21 free fermions in a polyomino of 15 squares

A B · · ·
C D E F G
H I J K ·
L M N O ·

A to O are unit squares. Spinless fermions fill the lowest 21 levels λₙ of the continuum −∇² in their union, which has hard walls. Bound each level and the total energy. Which level is sin πx sin πy?

Bounds are rounded outwards (lower ones down, upper ones up). Gaps and percentages come from the printed bounds.

With area 15, the Li–Yau bound on the sum is 2π×21²/15 ≥ 184.7. Cutting the region into rectangles, and freeing each side that isn't entirely wall, lowers every level. A rectangle's levels are π² times the sum of (half-waves/length)² along x and y:

piece | size | hard on | levels/π²
ABCDHILM | 2×4 | left, bottom, top | (1/4)² + (1/4)² = 1/8; (1/4)² + (1/2)² = 5/16; (1/4)² + (3/4)² = 5/8; (3/4)² + (1/4)² = 5/8; (3/4)² + (1/2)² = 13/16; (1/4)² + 1 = 17/16; (3/4)² + (3/4)² = 9/8; (3/4)² + 1 = 25/16; (1/4)² + (5/4)² = 13/8; (5/4)² + (1/4)² = 13/8; (5/4)² + (1/2)² = 29/16; too high: (3/4)² + (5/4)² = 17/8
EFJKNO | 2×3 | bottom, top | 0 + (1/3)² = 1/9; (1/2)² + (1/3)² = 13/36; 0 + (2/3)² = 4/9; (1/2)² + (2/3)² = 25/36; 0 + 1 = 1; 1 + (1/3)² = 10/9; (1/2)² + 1 = 5/4; 1 + (2/3)² = 13/9; 0 + (4/3)² = 16/9; too high: 1 + 1 = 2
G | 1×1 | right, bottom, top | (1/2)² + 1 = 5/4; too high: (3/2)² + 1 = 13/4

Hard partitions raise every level:

piece | size | levels/π²
AB | 2×1 | (1/2)² + 1 = 5/4; 1 + 1 = 2; too high: (3/2)² + 1 = 13/4
CDEFHIJKLMNO | 4×3 | (1/4)² + (1/3)² = 25/144; (1/2)² + (1/3)² = 13/36; (1/4)² + (2/3)² = 73/144; (3/4)² + (1/3)² = 97/144; (1/2)² + (2/3)² = 25/36; (3/4)² + (2/3)² = 145/144; (1/4)² + 1 = 17/16; 1 + (1/3)² = 10/9; (1/2)² + 1 = 5/4; 1 + (2/3)² = 13/9; (3/4)² + 1 = 25/16; (5/4)² + (1/3)² = 241/144; (1/4)² + (4/3)² = 265/144; 1 + 1 = 2; (5/4)² + (2/3)² = 289/144; (1/2)² + (4/3)² = 73/36; (3/4)² + (4/3)² = 337/144; (3/2)² + (1/3)² = 85/36; too high: (5/4)² + 1 = 41/16
G | 1×1 | 1 + 1 = 2; too high: 1 + 2² = 5

Crouzeix–Raviart levels μₙ on triangles of diameter at most h give 1/λₙ ≤ 1/μₙ + (0.1893h)² (Liu). This proves λ₂₆ ≥ 26.8, which lets the Lehmann–Goerisch method turn 25 piecewise polynomial Ritz functions into lower bounds. Level by level, there are four lower bounds and two upper ones:

n | ≥ cut | ≥ enclosing 5×4 box | ≥ Liu | ≥ Lehmann | ≤ Ritz | ≤ partitioned
1 | 1.09 | 1.01 | 1.56 | 1.5728 | 1.5729 | 1.72
2 | 1.23 | 2.19 | 3.21 | 3.2264 | 3.2265 | 3.57
3 | 3.08 | 2.86 | 4.17 | 4.1948 | 4.1949 | 5.01
4 | 3.56 | 4.04 | 5.71 | 5.7441 | 5.7442 | 6.65
5 | 4.38 | 4.16 | 6.37 | 6.4202 | 6.4203 | 6.86
6 | 6.16 | 5.94 | 7.51 | 7.5719 | 7.5720 | 9.94
7 | 6.16 | 6.02 | 9.18 | 9.2921 | 9.2922 | 10.49
8 | 6.85 | 6.93 | 9.94 | 10.0474 | 10.0475 | 10.97
9 | 8.01 | 7.13 | 10.67 | 10.7715 | 10.7717 | 12.34
10 | 9.86 | 8.78 | 11.94 | 12.0767 | 12.0768 | 12.34
11 | 10.48 | 9.10 | 12.43 | 12.5873 | 12.5875 | 14.26
12 | 10.96 | 10.26 | 12.97 | 13.1477 | 13.1479 | 15.43
13 | 11.10 | 10.48 | 15.19 | 15.4195 | 15.4197 | 16.52
14 | 12.33 | 11.44 | 15.59 | 15.8225 | 15.8227 | 18.17
15 | 12.33 | 11.86 | 16.55 | 16.7748 | 16.7752 | 19.74
16 | 14.25 | 12.33 | 16.97 | 17.2194 | 17.2199 | 19.74
17 | 15.42 | 13.42 | 18.86 | 19.1571 | 19.1582 | 19.74
18 | 16.03 | 14.82 | 19.22 | 19.5720 | 19.5728 | 19.81
19 | 16.03 | 15.42 | 19.35 | 19.7391 | 19.7393 | 20.02
20 | 17.54 | 15.81 | 21.58 | 22.0253 | 22.0274 | 23.10
21 | 17.88 | 16.18 | 22.45 | 22.8584 | 22.8642 | 23.31

Below, bracketing sums the cut and partitioned columns, and the finer Liu row and the last row sum theirs. The other rows are separate runs. Rows with a polynomial degree use Lehmann–Goerisch and Ritz, on meshes that are plain or graded towards the re-entrant corners. Liu's totals are compared with the last upper bound.

method | size | total ≥ | total ≤ | gap/upper | time
bracketing | 3 and 3 pieces | 204 | 290 | 30% | –
Liu, h = 0.50 | 342 edges | 216.0 | – | 19% | 50 ms
Liu, h = 0.13 | 5688 edges | 261.4 | – | 1.5% | 0.6 s
degree 2 | 103 functions | no bound, as Ritz value 25 is 30.22 | 287.5 | – | 6 ms
degree 3 | 244 functions | 252 | 267 | 5.6% | 20 ms
degree 3, graded | 448 functions | 256.7 | 266.4 | 3.6% | 40 ms
degree 5, graded | 1866 functions | 265.241 | 265.254 | 0.0049% | 0.1 s

The function sin πx sin πy vanishes on every grid line, so 2π² = 19.739… is an exact level. Only the enclosure of λ₁₉ contains it, so it is that level, and simple. It has 15 nodal domains, where Courant's theorem allows 19.